Temple and Lehmann bounds for a harmonic trap with a Gaussian plug in the g wave

In the continuum in three dimensions, H = −½∇² + V(r) (ħ = 1, unit mass), with V(r) = r²/2 + e^(−0.5r²). Bound the lowest level E with ℓ = 4, using N-term polynomials in r times r⁵ e^(−2.5r) or in r² times r⁵ e^(−0.5r²) as reduced radial functions. Errors are relative to the kinetic energy.

Bounds are rounded outwards (lower ones down, upper ones up), and Temple's parameter ρ is rounded down. Errors and the gap come from the printed numbers.

Temple's bound, E ≥ ⟨H⟩ − σ²/(ρ − ⟨H⟩) with σ² = ⟨H²⟩ − ⟨H⟩², follows from (H − E)(H − ρ) ≥ 0. It needs a ρ above ⟨H⟩ and no higher than the rest of this sector's spectrum. Interval arithmetic shows V ≥ 0.1055 + 0.4890605r². That harmonic potential, a constant plus ½[b²r²] with b = 0.989, adds ½[b(4n + 11)] to that constant for n nodes. It therefore has its second level at 0.1055 + ½[0.989·15] ≈ 7.523, so take ρ = 7.523. For reference, node counting gives 5.60336813 < E < 5.60336814, with a kinetic energy near 2.66. The tables give the N-term Ritz upper bound, that state's variance and Temple bound, and Lehmann's lower bound. Brackets give errors from the middle of the node count's interval.

For u = r⁵ e^(−2.5r), Hu/u = 12.5/r − 3.125 + 0.5r² + e^(−0.5r²). ⟨1/r⟩ = 1/2 = 0.5, ⟨r²⟩ = 5.28 and ⟨e^(−0.5r²)⟩ ≈ 0.151882, so ⟨H⟩ ≈ 5.91688. The square is 156.25/r² − 78.125/r + 9.765625 + 12.5r − 3.125r² + 0.25r⁴ + 25e^(−0.5r²)/r − 6.25e^(−0.5r²) + r²e^(−0.5r²) + e^(−r²), so ⟨H²⟩ ≈ 43.4028 − 39.0625 + 9.7656 + 27.5000 − 16.5000 + 9.6096 + 2.5175 − 0.9493 + 0.4328 + 0.0459 ≈ 36.7624 and σ² ≈ 1.7529. Temple subtracts 1.7529/1.6061 ≈ 1.091.
With u normalized and ru added, the matrices of 1, H and H² are S ≈ [[1, 2.2], [2.2, 5.28]], H ≈ [[5.91688, 12.7366], [12.7366, 31.152]] and G ≈ [[36.7624, 75.7731], [75.7731, 190.05]]. From the unrounded entries, Ritz's equation is λ² − 14.4370λ + 50.2335 ≈ 0. Lehmann's bound, the best Temple bound in the span, is the root below ρ of det(G − ρH − λ(H − ρS)), here λ² − 19.5567λ + 74.5170 ≈ 0.
N | Ritz | its σ² | its Temple bound | Lehmann
1 | 5.92 (12%) | 1.75 | 4.82 (29%) | 4.82 (29%)
2 | 5.85 (9.3%) | 1.187 | 5.14 (17%) | 5.18 (16%)
3 | 5.640 (1.4%) | 0.334 | 5.46 (5.4%) | 5.519 (3.2%)
4 | 5.638 (1.3%) | 0.350 | 5.45 (5.8%) | 5.520 (3.1%)
6 | 5.6063 (0.11%) | 0.0527 | 5.578 (0.95%) | 5.590 (0.50%)
8 | 5.60386 (0.018%) | 0.00939 | 5.5989 (0.17%) | 5.6009 (0.093%)
At N = 8 (1.8 s), the Ritz state's innermost 1% of probability carries 6% of σ², and its outermost 1% carries 80%.

For u = r⁵ e^(−0.5r²), Hu/u = 5.5 + e^(−0.5r²). ⟨e^(−0.5r²)⟩ = 32√6/729 ≈ 0.1075222, so ⟨H⟩ ≈ 5.6075222. The square is 30.25 + 11e^(−0.5r²) + e^(−r²), so ⟨H²⟩ ≈ 30.250000 + 1.182744 + 0.022097 ≈ 31.454841 and σ² ≈ 0.010536. Temple subtracts 0.010536/1.9155 ≈ 0.005500.
Adding r²u gives S ≈ [[1, 5.5], [5.5, 35.75]], H ≈ [[5.60752, 30.6442], [30.6442, 209.333]] and G ≈ [[31.4548, 170.378], [170.378, 1241.59]]. From the unrounded entries, Ritz's equation is λ² − 13.221018λ + 42.685781 ≈ 0. Lehmann's is λ² − 13.395581λ + 43.661004 ≈ 0.
N | Ritz | its σ² | its Temple bound | Lehmann
1 | 5.6076 (0.16%) | 0.01054 | 5.6020 (0.051%) | 5.6020 (0.051%)
2 | 5.60401 (0.024%) | 0.00288 | 5.60250 (0.033%) | 5.60262 (0.028%)
3 | 5.60347 (0.0038%) | 0.000648 | 5.60313 (0.0090%) | 5.60314 (0.0086%)
4 | 5.603383 (0.00056%) | 0.000122 | 5.603319 (0.0018%) | 5.603319 (0.0018%)
6 | 5.60336834 (7.7×10⁻⁶%) | 2.49×10⁻⁶ | 5.6033670 (0.000043%) | 5.6033670 (0.000043%)
At N = 6 (60 ms), the Ritz state's innermost 1% of probability carries 21% of σ², and its outermost 1% carries 39%. The node count's ρ = 7.61 would take Lehmann's bound to 5.60336714 (0.000037%).

With ρ = 7.523, the tables give at best 5.6033670 ≤ E ≤ 5.60336834, a gap of 0.000050%.